Charge transfer with three strictly correlated electrons on 7 sites of a square lattice

A finite lattice model has three electrons, at most one per site. The sites are A (2,0), B (0,1), C (2,1), D (1,2), E (0,3), F (1,3), G (2,3):

      A
  B   C
    D
  E F G

The screened pair energy 200 exp(−r/2)/r is rounded to w = 121, 70, 37, 29, 17, 15, 13, 9 at squared distances r² = 1, 2, 4, 5, 8, 9, 10, 13. For 0 ≤ x ≤ 0.9 the mean occupations are ρ = A 0.3, B 0.2, C 0.6, D 0.5, E x, F 0.9 − x, G 0.5. A plan is a mixture of configurations (lists of occupied sites) with these means, and V(x) is the least mean repulsion of any plan.

The pair energies are
   B   C  D  E   F   G
A 29 121 29  9  13  15
B     37 70 37  29  17
C        70 17  29  37
D           70 121  70
E              121  37
F                  121

Lower bounds. For a potential u on the sites, let c be the least of repulsion minus summed u over the 35 configurations. Averaging over a plan gives V(x) ≥ c + Σ u_i ρ_i(x), a line of slope u_E − u_F. Each u below is optimal at the stated x, and a configuration that attains c is in brackets.
1. At x = 0, u = (0, 37, 57, 162, 63, 178, 129) has c = 163 − 340 = −177 (ADF) and Σuρ = 347.3 − 115x, so V ≥ 170.3 − 115x.
2. At x = 0.9, u = (0, 49, 49, 115, 49, 53, 49) has c = 108 − 164 = −56 (ADE) and Σuρ = 168.9 − 4x, so V ≥ 112.9 − 4x.
3. Lines 1 and 2 cross at x ≈ 0.52, where u = (0, 18, 49, 135, 63, 118, 69) has c = 108 − 198 = −90 (ADE) and Σuρ = 241.2 − 55x, so V ≥ 151.2 − 55x.
4. Lines 1 and 3 cross at x ≈ 0.32, where u = (0, 18, 57, 143, 63, 159, 110) has c = 163 − 302 = −139 (ADF) and Σuρ = 307.4 − 96x, so V ≥ 168.4 − 96x.
5. Lines 2 and 3 cross at x ≈ 0.75, where u = (0, 43, 49, 135, 63, 93, 69) has c = 108 − 198 = −90 (ADE) and Σuρ = 223.7 − 30x, so V ≥ 133.7 − 30x.
6. Lines 3 and 4 cross at x ≈ 0.42, where u = (0, 18, 57, 143, 63, 126, 77) has c = 163 − 269 = −106 (ADF) and Σuρ = 261.2 − 63x, so V ≥ 155.2 − 63x.

Upper bounds. At both ends, and wherever the highest line changes, a plan attains it:
x = 0: 0.3 CFG + 0.2 ADF + 0.2 CDF + 0.1 ADG + 0.1 BCF + 0.1 BFG costs 0.3·187 + 0.2·163 + 0.2·220 + 0.1·114 + 0.1·95 + 0.1·167 = 170.3.
Lines 1 and 4, x = 1.9/19 = 0.1: 0.3 CFG + 0.2 ADF + 0.2 BCF + 0.1 ADG + 0.1 CDF + 0.1 DEG costs 0.3·187 + 0.2·163 + 0.2·95 + 0.1·114 + 0.1·220 + 0.1·177 = 158.8.
Lines 4 and 6, x = 13.2/33 = 0.4: 0.3 CEG + 0.2 ADF + 0.2 BCF + 0.1 ADG + 0.1 CDF + 0.1 DEG costs 0.3·91 + 0.2·163 + 0.2·95 + 0.1·114 + 0.1·220 + 0.1·177 = 130.
Lines 6 and 3, x = 4/8 = 0.5: 0.3 CEG + 0.2 ADF + 0.2 BCF + 0.1 ADG + 0.1 CDE + 0.1 DEG costs 0.3·91 + 0.2·163 + 0.2·95 + 0.1·114 + 0.1·157 + 0.1·177 = 123.7.
Lines 3 and 5, x = 17.5/25 = 0.7: 0.3 CEG + 0.2 ADE + 0.2 BCF + 0.1 ADG + 0.1 CDE + 0.1 DEG costs 0.3·91 + 0.2·108 + 0.2·95 + 0.1·114 + 0.1·157 + 0.1·177 = 112.7.
Lines 5 and 2, x = 20.8/26 = 0.8: 0.4 CEG + 0.3 ADE + 0.1 BCF + 0.1 BDG + 0.1 CDE costs 0.4·91 + 0.3·108 + 0.1·95 + 0.1·157 + 0.1·157 = 109.7.
x = 0.9: 0.3 ADE + 0.3 CEG + 0.2 CDE + 0.1 BCG + 0.1 BEG costs 0.3·108 + 0.3·91 + 0.2·157 + 0.1·91 + 0.1·91 = 109.3.
Mixing neighbouring plans attains it in between, so V is exact throughout. Its greatest sag below its end-to-end chord is 13.19, and relative to that the largest gap was 90% with 2 lines, 31% with 3, 9.7% with 4 and 4.9% with 5.

At a kink two potentials are optimal, so their difference stops a combination of counts n from fluctuating:
x | slope | in every optimal plan
0.1 | −115 → −96 | n(ACE) = 1
0.4 | −96 → −63 | n(FG) = 1
0.5 | −63 → −55 | n(ABE) = 1
0.7 | −55 → −30 | n(B) − n(F) = 0
0.8 | −30 → −4 | 13n(B) + 10n(AC) + 3n(E) − 10n(F) = 13, and also n(BE) = 1
For any bias b between −96 and −63, V(x) − bx is least at x = 0.4.